Bounds without integrals for a linear rotor in an axial field

(a) A linear rotor has H = L² + V with V = 6 cos θ + cos²θ, in units of its rotational constant. E₀ is its lowest energy. Enclose E₀ between the extremes of local energies.
(b) As in (a), with V = 6 cos θ + 2 cos²θ.
(c) As in (a), with V = 6 cos θ + 4 cos²θ.

Bounds are rounded outwards (lower ones down, upper ones up). Gaps and percentages come from the rounded numbers as printed.

(a) The ground state has no node, so work among functions of θ alone. Here ∇²ψ = ψ″ + ψ′ cot θ, with weight sin θ. With c = cos θ ∈ [−1, 1], V = c² + 6c.

The positive function φ = exp(−∫W dθ) has the local energy U = Hφ/φ = V + div W − W², where div W = W′ + W cot θ. Barta's inequality gives E₀ ≥ inf U. If φ has finite energy, its energy is an average of U, so E₀ ≤ sup U too.

With W = (bc + a) sin θ, U = b²c⁴ + 2abc³ + (a² − b² + 3b + 1)c² + (−2ab + 2a + 6)c − a² − b, and inf U is largest near a = −1.66 and b = −0.435. For W = (−9c/20 − 67/40) sin θ,
  div W = −27c²/20 − 67c/20 + 9/20 and W² = −81c⁴/400 − 603c³/400 − 833c²/320 + 603c/400 + 4489/1600
  U = 81c⁴/400 + 603c³/400 + 721c²/320 + 457c/400 − 3769/1600
  U + 51/20 = (c + 1)[(c + 1/2)²(81c/400 + 827/1360) + (1681/3400)(c + 12/41)²] ≥ 0
so E₀ ≥ −51/20 = −2.55.

The same form can make sup U small instead. For W = (−5c/3 − 3) sin θ,
  div W = −5c² − 6c + 5/3 and W² = −25c⁴/9 − 10c³ − 56c²/9 + 10c + 9
  U = 25c⁴/9 + 10c³ + 20c²/9 − 10c − 22/3
  −15/8 − U = −25c⁴/9 − 10c³ − 20c²/9 + 10c + 131/24 = (c + 4/5)²[(1 − c)(25c/9 + 25/3) + 1/9] + (2c/45 + 97/1800) ≥ 0
so E₀ ≤ −15/8 < −1.87. Here φ is smooth and bounded.

So −2.55 ≤ E₀ ≤ −1.87, a gap of 27% of the zero-point energy (2.50). Numerically (uncertified) E₀ ≈ −2.499. On the same scale the lower bound misses it by 2.0%, and the upper by 25%.

(b) With c = cos θ ∈ [−1, 1], V = 2c² + 6c.

With W = (bc + a) sin θ, U = b²c⁴ + 2abc³ + (a² − b² + 3b + 2)c² + (−2ab + 2a + 6)c − a² − b, and inf U is largest near a = −1.55 and b = −0.558. For W = (−11c/20 − 77/50) sin θ,
  div W = −33c²/20 − 77c/25 + 11/20 and W² = −121c⁴/400 − 847c³/500 − 20691c²/10000 + 847c/500 + 5929/2500
  U = 121c⁴/400 + 847c³/500 + 24191c²/10000 + 613c/500 − 2277/1250
  U + 203/100 = (c + 2/5)²[(c + 1)(121c/400 + 2299/2000) + 13601/685000] + (1089/27400)(c + 604/825)² ≥ 0
so E₀ ≥ −203/100 = −2.03.

The same form can make sup U small instead. For W = (−2c − 3) sin θ,
  div W = −6c² − 6c + 2 and W² = −4c⁴ − 12c³ − 5c² + 12c + 9
  U = 4c⁴ + 12c³ + c² − 12c − 7
  −79/64 − U = −4c⁴ − 12c³ − c² + 12c + 369/64 = (c + 3/4)²[(1 − c)(4c + 10) + 1/4] ≥ 0
so E₀ ≤ −79/64 < −1.23. Here φ is smooth and bounded.

So −2.03 ≤ E₀ ≤ −1.23, a gap of 39% of the zero-point energy (2.03). Numerically (uncertified) E₀ ≈ −1.966. On the same scale the lower bound misses it by 3.2%, and the upper by 36%.

(c) With c = cos θ ∈ [−1, 1], V = 4c² + 6c.

With W = (bc + a) sin θ, U = b²c⁴ + 2abc³ + (a² − b² + 3b + 4)c² + (−2ab + 2a + 6)c − a² − b, and inf U is largest near a = −1.35 and b = −0.885. For W = (−9c/10 − 41/30) sin θ,
  div W = −27c²/10 − 41c/15 + 9/10 and W² = −81c⁴/100 − 123c³/50 − 238c²/225 + 123c/50 + 1681/900
  U = 81c⁴/100 + 123c³/50 + 1061c²/450 + 121c/150 − 871/900
  U + 16/15 = (c + 1)[(c + 1/3)²(81c/100 + 1057/1200) + (11/48)(c + 1/15)²] ≥ 0
so E₀ ≥ −16/15 > −1.07.

The same form can make sup U small instead. For W = (−5c/2 − 3) sin θ,
  div W = −15c²/2 − 6c + 5/2 and W² = −25c⁴/4 − 15c³ − 11c²/4 + 15c + 9
  U = 25c⁴/4 + 15c³ − 3c²/4 − 15c − 13/2
  37/256 − U = −25c⁴/4 − 15c³ + 3c²/4 + 15c + 1701/256 = (c + 7/10)²[(1 − c)(25c/4 + 25/2) + 1/16] + (19c/40 + 3129/6400) ≥ 0
so E₀ ≤ 37/256 < 0.15. Here φ is smooth and bounded.

With W = (kc² + bc + a) sin θ, U = k²c⁶ + 2bkc⁵ + (2ak + b² − k²)c⁴ + (2ab − 2bk + 4k)c³ + (a² − 2ak − b² + 3b + 4)c² + (−2ab + 2a − 2k + 6)c − a² − b, and inf U is largest near a = −1.47, b = −1.14 and k = −0.176. For W = (−3c²/20 − 11c/10 − 29/20) sin θ,
  div W = −3c³/5 − 33c²/10 − 13c/5 + 11/10 and W² = −9c⁶/400 − 33c⁵/100 − 649c⁴/400 − 143c³/50 − 183c²/400 + 319c/100 + 841/400
  U = 9c⁶/400 + 33c⁵/100 + 649c⁴/400 + 113c³/50 + 463c²/400 + 21c/100 − 401/400
  U + 103/100 = (c + 5/6)²[(9/400)(c² + 13c/2 + 2/3)² + 111c²/800 + (231/9536 − 3c/800)] + (25921/953600)(c + 179/483)² ≥ 0
so E₀ ≥ −103/100 = −1.03.

The same form can make sup U small instead. For W = (−c² − 19c/8 − 2) sin θ,
  div W = −4c³ − 57c²/8 − 2c + 19/8 and W² = −c⁶ − 19c⁵/4 − 553c⁴/64 − 19c³/4 + 361c²/64 + 19c/2 + 4
  U = c⁶ + 19c⁵/4 + 553c⁴/64 + 3c³/4 − 561c²/64 − 11c/2 − 13/8
  −11/16 − U = (c + 3/8)²[(1 − c)[(c + 1)[(c + 2)² + 5/2] + 1/16] + 3/128] + (7c/1024 + 93/8192) ≥ 0
so E₀ ≤ −11/16 < −0.68. Here φ is smooth and bounded.

So −1.03 ≤ E₀ ≤ −0.68, a gap of 28% of the zero-point energy (1.26). Numerically (uncertified) E₀ ≈ −0.992. On the same scale the lower bounds −1.07 and −1.03 miss it by 6.2% and 3.0%, and the upper bounds 0.15 and −0.68 by 91% and 25%.